Onsager's bound for 66 line charges in a round harmonic trap

66 classical line charges (or point vortices) move in a plane: 6 of kind A (charge q = 3, stiffness s = 1), 40 of kind B (charge q = 1, stiffness s = 2) and 20 of kind C (charge q = 1, stiffness s = 6). A pair at distance r has the energy −qq′ ln r, and the trap gives each particle qsρ²/2, where ρ is its distance from the centre. A charge 4 of the same sign is fixed at the centre. Enclose the lowest energy E₀.

Bounds are rounded outwards (lower ones down, upper ones up). Percentage gaps come from the printed bounds.

Onsager's idea is to smear each charge over a disc of radius a. By Newton's theorem that can only lower the repulsions, and it adds the self-energy q²(1/8 − ½ ln a). The result is a charged fluid, whose energy is convex in its density, so it can't lie below the fluid's equilibrium.

The fluid. A layer that encloses the charge y balances at ρ² = y/s, and adds (y/2)(1 − ln(y/s)) per unit charge, whose integral is y²(3/8 − ¼ ln(y/s)). Stiffer kinds lie inside, with empty gaps between them.
kind | y | ρ | energy
C | 4 to 24 | 0.816 to 2 | 8.75
B | 24 to 64 | 3.464 to 5.657 | −1871.09
A | 64 to 82 | 8 to 9.055 | −2163.50
The total is −4025.84.

Smearing also raises a particle's trap energy by (1/4)qsa². The two costs are least at a² = q/s, when the disc has the fluid's density, and then total q²(3/8 − ½ ln a). The table uses the unrounded a.
kind | a | cost each | cost in all
A | 1.7321 | 0.90312 | 5.42
B | 0.7071 | 0.54829 | 21.93
C | 0.4082 | 0.82294 | 16.46
Subtracting 43.81 gives E₀ ≥ −4069.7.

The best of 300 numerical descents gives −4069.7 ≤ E₀ ≤ −4052.7. Its particles lie at these ρ:
kind | fluid | crystal | 2a | median distance to the nearest particle of any kind
A | 8.00–9.06 | 6 at 8.45 | 3.46 | 3.50
B | 3.46–5.66 | 17 at 3.99–4.03, 23 at 4.97–5.23 | 1.41 | 1.20
C | 0.82–2.00 | 7 at 1.09, 13 at 1.64–1.72 | 0.82 | 0.66

Overlapping discs account for 0.4% of the gap (uncertified, from unrounded values): 44 BB pairs within 1.41, the closest at 1.19 (0.2%) and 20 CC pairs within 0.82, the closest at 0.64 (0.2%). The rest is the smeared crystal's energy above the fluid's. Relative to Σq² = 114, the gap is 15%. Other shapes, each at its best size, do no better:
smearing | lower bound | gap
hollow rings | −4075.2 | 20%
Gaussian clouds | −4071.9 | 17%
discs of one radius, 0.723 | −4087.1 | 30%